Bottom of the lowest band, from local energies, in an oblique lattice with plane group p1

A particle in the infinite continuum has H = −∇² + V, where

V = 0.1 C₁ + 0.1 C₂ − 0.1 C₃
C₁ = sin x
C₂ = cos y
C₃ = cos(x − y)

The coordinates are the phases bᵢ·r of the cell's reciprocal basis, so ∇² = ∂x² + 0.5∂x∂y + 1.25∂y², with energies in units of ħ²b₁²/2m. Reciprocal vectors G = (h, j) have integer entries, and |G|² = h² + 0.5hj + 1.25j². Bound the least energy E₀, which is measured from V's mean.

Bounds and percentage ranges are rounded outwards (lower limits down, upper ones up). Percentages come from the printed numbers.

Term by term V ≥ −(0.1×1 + 0.1×1 + 0.1×1) = −0.3, and subdividing the cell proves V ≥ v = −0.26. To improve on E₀ ≥ −0.26, write H = (∇ + ∇S)†·(∇ + ∇S) + ε, with S real and periodic. Here ε = V + ∇²S − |∇S|² is the local energy of exp(−S). The first term is nonnegative and annihilates exp(−S), so min ε ≤ E₀ ≤ max ε (Barta).

Build S from C₁, C₂ and C₃. Each symmetrized wave C below has −∇²C = tC, so its coefficient in ∇Cᵢ·∇Cⱼ is that in CᵢCⱼ times (tᵢ + tⱼ − t)/2.

wave | t | size at most
C₁ | 1 | 1
C₂ | 1.25 | 1
C₃ | 1.75 | 1
C₄ = cos x | 1 | 1
C₅ = sin y | 1.25 | 1
C₆ = sin(x − y) | 1.75 | 1
C₇ = sin(x + y) | 2.75 | 1
C₈ = cos 2x | 4 | 1
C₉ = sin(2x − y) | 4.25 | 1
C₁₀ = cos(x − 2y) | 5 | 1
C₁₁ = cos 2y | 5 | 1
C₁₂ = cos(2x − 2y) | 7 | 1

C₁² = 1/2 − (1/2) C₈, so |∇C₁|² = 1/2 + (1/2) C₈
C₁C₂ = (1/2) C₆ + (1/2) C₇, so ∇C₁·∇C₂ = (1/8) C₆ − (1/8) C₇
C₁C₃ = (1/2) C₅ + (1/2) C₉, so ∇C₁·∇C₃ = (3/8) C₅ − (3/8) C₉
C₂² = 1/2 + (1/2) C₁₁, so |∇C₂|² = 5/8 − (5/8) C₁₁
C₂C₃ = (1/2) C₄ + (1/2) C₁₀, so ∇C₂·∇C₃ = (1/2) C₄ − (1/2) C₁₀
C₃² = 1/2 + (1/2) C₁₂, so |∇C₃|² = 7/8 − (7/8) C₁₂

For S = s₁C₁ + s₂C₂ + s₃C₃, ε has mean −0.5 s₁² − 0.625 s₂² − 0.875 s₃², and its terms include C₁ times 0.1 − s₁, C₂ times 0.1 − 1.25 s₂ and C₃ times −0.1 − 1.75 s₃.

The coefficients 0.1, 0.08 and −2/35 would make ∇²S cancel V. Tuned for a term-by-term estimate, S = 0.1 C₁ + 0.08 C₂ − 0.057 C₃ gives
ε = −0.011842875 − 0.00025 C₃ + 0.00456 C₄ + 0.004275 C₅ − 0.002 C₆ + 0.002 C₇ − 0.005 C₈ − 0.004275 C₉ − 0.00456 C₁₀ + 0.004 C₁₁ + 0.002842875 C₁₂.
The waves add up to at most 0.03377 in size, so E₀ ≥ −0.0457.

Tuned for the true minimum, S = 0.087 C₁ + 0.071 C₂ − 0.058 C₃ gives
ε = −0.009878625 + 0.013 C₁ + 0.01125 C₂ + 0.0015 C₃ + 0.004118 C₄ + 0.0037845 C₅ − 0.00154425 C₆ + 0.00154425 C₇ − 0.0037845 C₈ − 0.0037845 C₉ − 0.004118 C₁₀ + 0.003150625 C₁₁ + 0.0029435 C₁₂.
At (π, 3π/2), ε ≈ −0.0325, and subdivision proves −0.0341 ≤ ε ≤ 0.022 everywhere.

Since min ε is concave in S, it can be maximized numerically, and then proved by subdivision. The listed waves join S in order of their terms' sizes in the last ε above. The shortfall is measured from the upper end of −0.011844 ≤ E₀ ≤ −0.011843, which Ritz's method and a Schur complement give in 445 fully symmetric functions (the ground state is positive, so it has that symmetry).

waves in S | rounded coefficients of C₁, C₂, C₃ | E₀ ≥ | relative shortfall | time
C₁, C₂ and C₃ | 0.087, 0.070, −0.058 | −0.0341 | 188% | 53 ms
+ C₄, C₁₀ | 0.092, 0.077, −0.057 | −0.0305 | 158% | 65 ms
+ C₅, C₈, C₉ | 0.100, 0.078, −0.057 | −0.0194 | 64% | 55 ms
+ C₆, C₇, C₁₁, C₁₂ | 0.099, 0.080, −0.057 | −0.0130 | 9.8% | 58 ms
+ 12 more from the previous row's ε | 0.100, 0.080, −0.057 | −0.01247 | 5.3% | 0.2 s
+ 24 more from the previous row's ε | 0.100, 0.080, −0.057 | −0.01235 | 4.3% | 0.5 s

The dual of the first row minimizes the energy over densities subject only to the uncertainty relation ⟨−∇²⟩ ≥ (1/4) ⟨C₁⟩²/⟨1/2 + (1/2) C₈⟩ and those for other mixtures of C₁, C₂ and C₃. These means are uncertified:

mean of | relaxed density | ground state
C₁ | −0.21 | −0.10
C₂ | −0.18 | −0.08
C₃ | 0.24 | 0.06
−∇² | 0.030 | 0.012

Second-order perturbation theory gives −0.1²×(1/2)/1 − 0.1²×(1/2)/1.25 − 0.1²×(1/2)/1.75 ≈ −0.0118571, which is provably too low, by 0.11% to 0.12% of |E₀|.